Casimir bounds for Mn₁₂ as an open chain of 12

Sites 1, 3, 4, 5, 8, 9, 10, 12 are Mn²⁺ (s = 5/2); sites 2, 6, 7, 11 are Mn³⁺ (s = 2). H = Σ J Sᵢ·Sⱼ over 11 bonds (model values, cm⁻¹):
J = 10 on 1–2, 2–3, 5–6, 6–7, 7–8, 10–11, 11–12
J = 6 on 3–4, 4–5, 8–9, 9–10
Bound E₀, the lowest of its 1.0×10⁹ energies, by splitting H into solvable pieces.

Bounds are rounded outwards (lower ones down, upper ones up). Gaps, the slack and its shares come from the printed numbers.

If H is a sum of pieces, E₀ is at least the sum of their lowest eigenvalues. S(A) sums the spins on the sites A, so S(A)² = Σ s(s+1) + 2Σ Sᵢ·Sⱼ. Two such spins of sizes a and b, coupled to c (written a ⊗ b → c), have S(A)·S(B) = [c(c+1) − a(a+1) − b(b+1)]/2. Images are under (1 12)(2 11)(3 10)(4 9)(5 8)(6 7).

Minimizing each bond, E₀ ≥ −6×10×2×(5/2 + 1) − 4×6×(5/2)×(5/2 + 1) − 10×2×(2 + 1) = −690. That would need S₄·S(3,5) = −2×8.75 = −17.5, below its minimum −15.

A star is a site with some of its neighbours. A linear program shares the couplings among stars:
  10 S₂·S(1,3) ≥ −10×2×(5 + 1) = −120; likewise S₁₁·S(10,12)
  6 S₄·S(3,5) ≥ −6×(5/2)×(5 + 1) = −90; likewise S₉·S(8,10)
  5 S₆·S(5,7) ≥ −5×2×(9/2 + 1) = −55; likewise S₇·S(6,8)
  5 S₅·S₆ ≥ −5×2×(5/2 + 1) = −35; likewise S₇·S₈
Pairs in several pieces get their full J: 2×5 = 10 on 5–6, 6–7 (and pairs equivalent by symmetry). So E₀ ≥ −2×120 − 2×90 − 2×55 − 2×35 = −600.

Any state's mean energy bounds E₀ from above. A collinear state with 2, 4, 6, 8, 10, 12 down satisfies every bond and gives −6×50 − 40 − 4×37.5 = −490. In a coupled state Sᵢ acts as gᵢS(A) (projection theorem), with g = 1 at first. Joining A to B adds the energy K times the product S(A)·S(B), where K = Σ J gᵢgⱼ over the bonds between them:
  Align S(1,3) to 5: g = 1/2.
  Align S(10,12) to 5: g = 1/2.
  S(1,3) with S₂, 5 ⊗ 2 → 3: product (12 − 30 − 6)/2 = −12, K = 2×10×(1/2) = 10, energy −120; g scales by (30 − 12)/12 = 3/2 and −1/2.
  S(10,12) with S₁₁, 5 ⊗ 2 → 3: product (12 − 30 − 6)/2 = −12, K = 2×10×(1/2) = 10, energy −120; g scales by (30 − 12)/12 = 3/2 and −1/2.
  S₈ with S(10,11,12), 5/2 ⊗ 3 → 11/2: product (35.75 − 8.75 − 12)/2 = 7.5, K = 0, energy 0; g scales by (8.75 + 7.5)/35.75 = 5/11 and 6/11.
  S(8,10,11,12) with S₉, 11/2 ⊗ 5/2 → 3: product (12 − 35.75 − 8.75)/2 = −16.25, K = 6×(5/11) + 6×(9/22) = 57/11, energy −3705/44; g scales by (35.75 − 16.25)/12 = 13/8 and −5/8.
  S₆ with S(8…12), 2 ⊗ 3 → 5: product (30 − 6 − 12)/2 = 6, K = 0, energy 0; g scales by (6 + 6)/30 = 2/5 and 3/5.
  S(6,8…12) with S₇, 5 ⊗ 2 → 3: product (12 − 30 − 6)/2 = −12, K = 10×(2/5) + 10×(39/88) = 371/44, energy −1113/11; g scales by (30 − 12)/12 = 3/2 and −1/2.
  S₄ with S(6…12), 5/2 ⊗ 3 → 11/2: product (35.75 − 8.75 − 12)/2 = 7.5, K = 0, energy 0; g scales by (8.75 + 7.5)/35.75 = 5/11 and 6/11.
  S(4,6…12) with S₅, 11/2 ⊗ 5/2 → 3: product (12 − 35.75 − 8.75)/2 = −16.25, K = 6×(5/11) + 10×(18/55) = 6, energy −97.5; g scales by (35.75 − 16.25)/12 = 13/8 and −5/8.
  S(1,2,3) with S(4…12), 3 ⊗ 3 → 0: product (0 − 12 − 12)/2 = −12, K = 6×(65/88)×(3/4) = 585/176, energy −1755/44.
So E₀ ≤ −2×120 − 3705/44 − 1113/11 − 97.5 − 1755/44 = −12381/22, with S = 0.

method | certified E₀ | relative gap to −575.68
11 bonds | ≥ −690.00 | 20%
+ 10 stars | ≥ −600.00 | 4.2%
+ mixtures of S(A)², S(B)², S(A)·S(B) on pairs, ≤ 6 connected sites, stars or bicliques (0.2 s) | ≥ −600.00 | 4.2%
SDP, ⟨O†O⟩ ≥ 0 for O linear in the spins (36 moments, <0.1 s) | ≥ −704.75 | 22%
SDP, O quadratic (1167 moments, 2 s) | ≥ −577.23 | 0.27%
collinear | ≤ −490.00 | 15%
coupled | ≤ −562.77 | 2.2%
matrix-product state (80 multiplets kept, S = 0, 2 s) | ≤ −575.68 | 0

Uncertified ⟨Sᵢ·Sⱼ⟩, averaged over images, in the matrix-product state (coupled state in brackets): −6.16 (−6.00) on 1–2, −5.72 (−6.00) on 2–3, −7.28 (−6.65) on 3–4, −7.02 (−7.39) on 4–5, −6.06 (−5.32) on 5–6, −4.51 (−4.80) on 6–7. The last split's slack, −575.68 + 600 = 24.32, divides among its pieces by how far their means in that state (from unrounded correlations) exceed their minima:
piece | mean | minimum | share with images
5 S₅·S₆ | −30.3 | −35 | 39%
6 S₄·S(3,5) | −85.84 | −90 | 34%
5 S₆·S(5,7) | −52.85 | −55 | 18%
10 S₂·S(1,3) | −118.86 | −120 | 9%